Alignment of BeCl₂ in 80 GW/cm²

Treat BeCl₂ as a rigid linear rotor with B = 2.216 GHz. A nonresonant laser of 80 GW/cm², polarized linearly, acts on its polarizability anisotropy of 3 Å³ (B3LYP/def2-TZVPPD). The coupling is 0.3163 GHz per Å³·GW/cm². In units of B, rounded, with constants dropped and nuclear spin ignored,

H = J² − 34.3 cos²θ,

where θ is the angle between axis and field. The angular momentum J has projection M = 3 on the field. Bound the lowest energy E in this sector, and its ⟨cos²θ⟩. All claims are about this model, not about experiment.

Bounds, including derived ones and the tabulated min U and max U, are rounded outwards (lower ones down, upper ones up). Slacks come from the printed numbers.

Put c = cos θ and write the state's θ dependence as (1 − c²)^(3/2)f(c). Then H takes f to −(1 − c²)f″ + 8cf′ + (12 − 34.3c²)f. Dropping the derivatives gives E ≥ −22.30, from c = −1. The field-free state f = 1 has ⟨c⟩ = 0 and ⟨c²⟩ = 1/9, so E ≤ 8.189.

For f = exp(∫W dc) the local energy is

U = 12 − 34.3c² + 8cW − (1 − c²)(W′ + W²),

and Barta's inequalities put E between its least and greatest values on [−1, 1]. The least is concave in W, so finding a good polynomial W is a convex problem.

W = 4.6c gives U = 7.4 − 14.06c² + 21.16c⁴, with minima 5.06 at c = ±0.58.

W = 5.2c − 1.69c³ gives U = 6.8 − 9.47c² + 26.026c⁴ − 20.4321c⁶ + 2.8561c⁸, with minima 5.751 at c = ±0.5 and 5.780 at c = ±1.

W = 5.707c − 3.964c³ + 2.2c⁵ gives U ≈ 6.293 − 3.61485c² + 23.21095c⁴ − 57.46919c⁶ + 58.2657c⁸ − 22.2816c¹⁰ + 4.84c¹², with minima 6.1049 at c = ±0.36 and 6.1067 at c = ±0.76.

In the table, Ritz's upper bound uses a polynomial f of one degree more than W. Degree 25 gives E ≤ 6.17440441, which is 2.01 below the field-free state's energy. Slack is the distance from min U up to that bound, relative to 2.01. The moments are those of the dual optimum, an uncertified distribution on the lowest points of U.

degree of W | min U | slack | max U | Ritz | ⟨c²⟩ | time
1 | 5.0 | 58% | 14.5 | 6.37 | 0.337 | 40 ms
3 | 5.75 | 21% | 6.80 | 6.1794 | 0.300 | 50 ms
5 | 6.104 | 3.5% | 9.3 | 6.174447 | 0.272 | 90 ms
7 | 6.148 | 1.3% | 6.35 | 6.17440457 | 0.267 | 100 ms
9 | 6.1699 | 0.22% | 6.98 | 6.17440441 | 0.263 | 200 ms
11 | 6.1728 | 0.080% | 6.209 | 6.17440441 | 0.262 | 200 ms

The state of degree 25 has ⟨c²⟩ = 0.262. Altogether 6.1728 ≤ E ≤ 6.17440441, or about 13.68 GHz for BeCl₂. Ritz's bound is at least as close as Barta's in every row.

E is concave in the coupling x = 34.3 of cos²θ, with slope −⟨cos²θ⟩. Lower bounds on either side (each from its own W), with the Ritz bound at x (rounded up), therefore enclose the slope. W of degree 1 gives E ≥ 11.4 at x = 4.3 and E ≥ −8 at 64.3, so (11.4 − 6.2)/30 ≤ ⟨cos²θ⟩ ≤ (6.2 + 8)/30, or 0.17 ≤ ⟨cos²θ⟩ ≤ 0.48. W of degree 3 gives E ≥ 8.3 at x = 24.3 and E ≥ 2.3 at 44.3, so (8.3 − 6.2)/10 ≤ ⟨cos²θ⟩ ≤ (6.2 − 2.3)/10, or 0.21 ≤ ⟨cos²θ⟩ ≤ 0.39. W of degree 11 gives E ≥ 6.431 at x = 33.3 and E ≥ 5.906 at 35.3, so (6.431 − 6.175)/1 ≤ ⟨cos²θ⟩ ≤ (6.175 − 5.906)/1, or 0.256 ≤ ⟨cos²θ⟩ ≤ 0.269.

Gaps and ratios use the printed bounds unless stated. Intermediate decimals and uncertified values are each rounded from full precision. The final lower bound is the table's at degree 11.